An infinite octahedral (1T) layer of MgBr₂, with a cell of 7.3 bohr and model ions

The sheet has two axes of 7.3 bohr at 120°, and each cell holds Mg at (0, 0, 0) and Br at ±(1/3, 2/3, 2.75), given as two fractions of those axes and a height z in bohr. The atoms are clamped model ions, with Z = 2, r_c = 1.3 for Mg, and Z = 7, r_c = 0.8 for Br. They repel as point charges, and attract an electron by −Z[erf(2r/r_c + 2) + erf(2r/r_c − 2)]/2r. Electrons, N = 16 per cell, move in all of three-dimensional space with kinetic energy p²/2 and repulsion 1/r (atomic units). Bound the ground-state energy per cell, e, in the limit of large periodic supercells. Then do the same for a second geometry (sheet of corner-sharing squares), with N = 16. That sheet has two perpendicular axes of 9.4 bohr, and each cell holds Mg at (0, 0, 0) and Br at (1/2, 0, 0), (0, 1/2, 0), given as two fractions of those axes and a height z in bohr.

Bounds are rounded outwards (lower ones down, upper ones up). Gaps, percentages and bounds on energy differences come from the printed numbers.

From below. Replace the repulsion by erf(r/s)/r with s = 1.4, which is smaller and has a positive Fourier transform. Its energy then lies above its tangent at any reference charge (Onsager). Neutralize each ion by Gaussian clouds ∝ exp(−r²/w²), with the charges Mg 2 (w = 3.1); Br 7 (w = 1.6). The electrons become independent, and a cloud of charge q adds q erf(r/√(w² + s²))/r to its ion's potential, which makes it short-ranged:

r | 0.4 | 0.8 | 2 | 3 | 4
Mg | 0.54 | 0.31 | −0.34 | −0.14 | −0.048
Br | 2.3 | −0.83 | −0.64 | −0.11 | −0.014

The constants per cell are −N/(s√π) = −6.448 for the electrons' self-energy, −21.270 for the clouds', and 1.031 from the leftover repulsions Σqq′ erfc(d/√(w² + w′² + s²))/d between sites at distance d. They come from these pairs, at unrounded d:

pair | d | number per cell | energy
Mg–Br | 5.032 | 6 | 0.973
Br–Br | 6.929 | 3 | 0.005
Mg–Mg | 7.300 | 3 | 0.041
Br–Br | 7.300 | 6 | 0.004
Mg–Br | 8.867 | 6 | 0.008
others | – | – | 0.0003

Neumann walls can only lower the levels, so cut space at a centred slab of thickness 15. Outside it the potential exceeds −0.0029, so nothing there lies below the Fermi level, −0.185. Each screened ion's potential is negative from the walls on, so adding its mirror images lowers the potential inside and makes it periodic. Those bands are certified with 2001 cosine and plane waves, where a Schur complement for the others costs 0.026, and on 81 k-points, where concavity in k costs 0.033. With both allowances they sum to at least −5.582, and the occupied ones, with all but the farthest waves' part of that complement, are:

band | near k = 0 | sampled range | electrons | energy
1 | −0.726 | −0.726 to −0.709 | 2 | −1.432
2 | −0.712 | −0.712 to −0.708 | 2 | −1.417
3 | −0.269 | −0.284 to −0.266 | 2 | −0.548
4 | −0.196 | −0.266 to −0.196 | 2 | −0.500
5 | −0.195 | −0.256 to −0.195 | 2 | −0.452
6 | −0.195 | −0.232 to −0.195 | 2 | −0.424
7 | −0.185 | −0.207 to −0.185 | 2 | −0.394
8 | −0.185 | −0.198 to −0.185 | 2 | −0.382
The energies total −5.549. Concavity, the farthest waves and rounding take off another 0.033.

From above. Take Bloch orbitals that vanish on the walls (1892 waves, periodic parts frozen around each of 25 k-points). Confining the electric field to the slab can only raise its energy (Thomson), which bounds the electrostatics by an Ewald sum over mirror images, whose cores only repel. The freezing damps exchange at separation r by no more than a factor 1 − (r/17)², and what lies beyond is negative and dropped.

trial state | kinetic | ions and Hartree ≤ | exchange ≤ | e ≤ | time
unpolarized | 9.058 | −31.207 | −5.156 | −27.30 | 46 s

The lower bound depends on the clouds as follows, each with its own s. The sums list the three constants in the order above, and gaps are relative to the trial state's exchange energy.

clouds | s | constants + bands | e ≥ | gap to −27.30, over 5.156 | time
points (w = 0) | 2.2 | −4.103 − 26.158 + 0.021 − 5.528 | −35.77 | 164% | 24 s
Mg 2 (w = 3.1); Br 7 (w = 1.6) | 1.4 | −6.448 − 21.270 + 1.031 − 5.582 | −32.27 | 96% | 22 s

At fixed clouds, s trades two losses, measured here in the best trial state: the dropped repulsion erfc(r/s)/r, mirror images included, and the energy of the density's fluctuations about its mean.

s | dropped repulsion | fluctuations | constants + bands | e ≥
0.63 | 0.440 | 9.56 | −14.329 − 24.049 + 0.783 − 1.260 | −38.86
0.98 | 1.06 | 4.85 | −9.211 − 22.925 + 0.870 − 2.339 | −33.61
1.4 | 2.13 | 2.60 | −6.448 − 21.270 + 1.031 − 5.582 | −32.27
1.8 | 3.39 | 1.61 | −5.015 − 19.599 + 1.257 − 9.494 | −32.86
2.1 | 4.44 | 1.18 | −4.299 − 18.375 + 1.485 − 12.610 | −33.80

The walls can also be moved in. The spreads are the electrons' uncertified rms z.

slab | potential outside ≥ | e ≥ (Neumann) | spread | e ≤ (Dirichlet) | spread
11 | −0.19 | −32.56 | 2.97 | −26.94 | 2.78
13 | −0.026 | −32.31 | 2.92 | −27.25 | 2.86
15 | −0.0029 | −32.27 | 2.89 | −27.30 | 2.89

So −32.27 ≤ e ≤ −27.30, a gap of 0.311 per electron. Per cell it is 96% of the trial exchange energy and 18% of the upper bound's size. Narrowing the slab to 11 costs 0.29 below and 0.36 above. At s = 1.4 the two losses make up 42.9% and 52.3% of the gap, and the band sum's allowances 1.2%, which leaves 3.6% for the rest.

The second sheet. With s = 1.4 and the clouds Mg 2 (w = 3.3); Br 7 (w = 1.6), the pair terms include 1.077 from 4 Mg–Br at 4.700, 0.012 from 4 Br–Br at 6.647, 0.005 from 2 Mg–Mg at 9.400 and 0.002 from 8 Mg–Br at 10.51. In a slab of 10, the floor outside is −0.022 and the bands fill to −0.158:

band | parity | near k = 0 | sampled range | electrons | energy
1 | even in z | −0.728 | −0.728 to −0.719 | 2 | −1.446
2 | even in z | −0.709 | −0.717 to −0.709 | 2 | −1.428
3 | even in z | −0.284 | −0.327 to −0.284 | 2 | −0.602
4 | even in z | −0.277 | −0.277 to −0.236 | 2 | −0.512
5 | even in z | −0.190 | −0.235 to −0.190 | 2 | −0.433
6 | odd in z | −0.226 | −0.226 to −0.207 | 2 | −0.431
7 | odd in z | −0.190 | −0.204 to −0.190 | 2 | −0.398
8 | even in z | −0.181 | −0.193 to −0.158 | 2 | −0.358
The energies total −5.608. Concavity, the farthest waves and rounding take off another 0.051.

trial state | kinetic | ions and Hartree ≤ | exchange ≤ | e ≤ | time
unpolarized | 9.122 | −31.200 | −5.146 | −27.22 | 10 s

clouds | s | constants + bands | e ≥ | gap to −27.22, over 5.146 | time
points (w = 0) | 2.2 | −4.103 − 26.158 + 0.031 − 5.556 | −35.79 | 167% | 7 s
Mg 2 (w = 3.3); Br 7 (w = 1.6) | 1.4 | −6.448 − 21.243 + 1.096 − 5.659 | −32.26 | 98% | 6 s

s | dropped repulsion | fluctuations | constants + bands | e ≥
0.63 | 0.442 | 9.57 | −14.329 − 24.019 + 0.889 − 1.476 | −38.94
0.98 | 1.07 | 4.86 | −9.211 − 22.896 + 0.962 − 2.530 | −33.68
1.4 | 2.13 | 2.61 | −6.448 − 21.243 + 1.096 − 5.659 | −32.26
1.8 | 3.39 | 1.62 | −5.015 − 19.574 + 1.280 − 9.544 | −32.86
2.1 | 4.42 | 1.19 | −4.299 − 18.351 + 1.461 − 12.622 | −33.82

slab | potential outside ≥ | e ≥ (Neumann) | spread | e ≤ (Dirichlet) | spread
6 | −0.38 | −34.07 | some at the floor | −26.61 | 1.08
8 | −0.085 | −32.33 | 1.26 | −27.13 | 1.20
10 | −0.022 | −32.26 | 1.24 | −27.22 | 1.26

So −32.26 ≤ e ≤ −27.22, a gap of 0.315 per electron. Per formula unit, the second energy minus the first lies between −4.96 and 5.05, though the upper bounds alone differ by 0.08.